Deep tunnelling of CD₃ in N-chloromethylamine

The CD₃ group of N-chloromethylamine (SMILES CNCl) turns about its C–N bond. In cm⁻¹, on 2π-periodic functions,

H = −3.45 d²/dφ² + V, V = 1377(1 − cos 3φ)/2 − 5(1 − cos 6φ)/2.

V was fitted to MP2/def2-TZVPP energies along a relaxed scan, and F = 3.45 comes from the reduced moment of inertia; the rounded numbers define H.

The ground state, of energy E₀, has period 2π/3. The lowest level whose state gains a phase exp(2πi/3) over that angle lies higher by δ. Bound δ without subtracting two energies. All claims are about this model, not about experiment.

Bounds on E₀, δ and the integrals M and R are rounded outwards (lower ones down, upper ones up), but the tabulated q± and ψ± to the nearest. Ratios, percentages and bounds on δ come from the printed numbers.

Put θ = 3φ, let ψ be the ground state, and write M = ∫ψ² dθ and R = ∫ψ⁻² dθ over one period. Write the other state as fψ, with f(θ + 2π) = exp(2πi/3)f(θ). Then δ = min 31.05∫ψ²|f′|²/∫ψ²|f|². Over any period f changes by √3|f|, so by Cauchy–Schwarz 3|f|² ≤ R∫ψ²|f′|², and δ ≥ 93.15/(MR). Since 4·5 < 1377, V rises all the way from θ = 0 to π, and ψ falls. Now try f = 1 + (exp(2πi/3) − 1)t, with t(θ) = R⁻¹∫₀^θ ψ⁻². It has |f|² = 1 − 3t(1 − t), and ψ²t ≤ θ/R up to π, so ∫ψ²|f|² ≥ M − 3π²/R and δ ≤ 93.15/(MR − 3π²).

A rough E₀ is enough. With c = cos θ, exp(3.2c) has local energy 365.548 − 589.14c + 322.952c² ≥ 96.8, which is Barta's lower bound. The state cos^12(θ/2) has ⟨c⟩ = 12/13 and energy 31.05·12²/92 + 1377/26 − 5·25/(13·14) ≈ 48.60 + 52.96 − 0.69. So 96.8 ≤ E₀ ≤ 100.9.

Start at the barrier top with ψ = 1, ψ′ = 0, and follow ψ″ = qψ, q = (V − E₀)/31.05, into the well. By Sturm's comparison a larger q makes ψ larger. On 6 steps of 30°, use q₊ = (max V − 96.8)/31.05 or q₋ = (min V − 100.9)/31.05, with values of ψ± at each step's end:

θ | V | q₋ | q₊ | ψ₋ | ψ₊
180° to 150° | 1377.0 to 1283.5 | 38.09 | 41.23 | 12.7 | 14.4
150° to 120° | 1283.5 to 1029.0 | 29.89 | 38.22 | 236 | 374
120° to 90° | 1029.0 to 683.5 | 18.76 | 30.02 | 2570 | 7020
90° to 60° | 683.5 to 340.5 | 7.717 | 18.90 | 14000 | 77100
60° to 30° | 340.5 to 91.0 | −0.3191 | 7.849 | 33800 | 422000
30° to 0° | 91.0 to 0.0 | −3.250 | −0.1871 | held | 1040000

The first entries are cosh(6.171π/6) and cosh(6.421π/6). ψ₋ is held constant from the step on which it would turn down, since the true ψ keeps rising. Integrating exactly, M ≤ 2∫ψ₊² ≤ 6.58×10¹¹ and R ≤ 2∫ψ₋⁻² ≤ 0.325, which already proves δ ≥ 4.35×10⁻¹⁰ cm⁻¹. The table refines the steps, and its starred rows use 100.736 ≤ E₀ ≤ 100.738, from 13 plane waves and a Schur complement.

steps | M | R | δ | upper/lower | time
6 | [1.90×10⁹, 6.58×10¹¹] | [0.311, 0.325] | [4.35×10⁻¹⁰, 1.58×10⁻⁷] | 360 | 1 ms
20 | [1.78×10¹⁰, 1.08×10¹¹] | [0.3116, 0.3136] | [2.75×10⁻⁹, 1.68×10⁻⁸] | 6.1 | 2 ms
100 | [3.58×10¹⁰, 5.52×10¹⁰] | [0.31190, 0.31263] | [5.39×10⁻⁹, 8.35×10⁻⁹] | 1.55 | 6 ms
500 | [4.10×10¹⁰, 4.82×10¹⁰] | [0.31197, 0.31253] | [6.18×10⁻⁹, 7.29×10⁻⁹] | 1.18 | 40 ms
2500 | [4.21×10¹⁰, 4.69×10¹⁰] | [0.31199, 0.31251] | [6.35×10⁻⁹, 7.10×10⁻⁹] | 1.12 | 200 ms
2500* | [4.232×10¹⁰, 4.291×10¹⁰] | [0.3124749, 0.3124837] | [6.946×10⁻⁹, 7.045×10⁻⁹] | 1.014 | 200 ms
20000* | [4.2580×10¹⁰, 4.2655×10¹⁰] | [0.3124786, 0.3124800] | [6.988×10⁻⁹, 7.001×10⁻⁹] | 1.0019 | 1.4 s

At 2500 steps the rough E₀ accounts for 88% of ln(upper/lower). In the end E₀ is known to 0.002 cm⁻¹ and δ to 1.3×10⁻¹¹, or 0.19% of itself; subtraction would need both levels to 14 digits (uncertified, it gives 6.9947×10⁻⁹). Half a tunnelling period of the CD₃ group in N-chloromethylamine is about 0.0024 s. Mathieu's deep-well formula 186.3·√(2/π)·s^(3/4)·exp(−4√s), with s = 1377/31.05 ≈ 44.3478 and the term −5(1 − cos 6φ)/2 ignored, gives 6.90×10⁻⁹, or 0.987 times the lower bound.

Gaps and ratios use the printed bounds unless stated. Intermediate decimals and uncertified values are each rounded from full precision. The final bounds are the row with 20000 steps, and the worked staircase is the first row.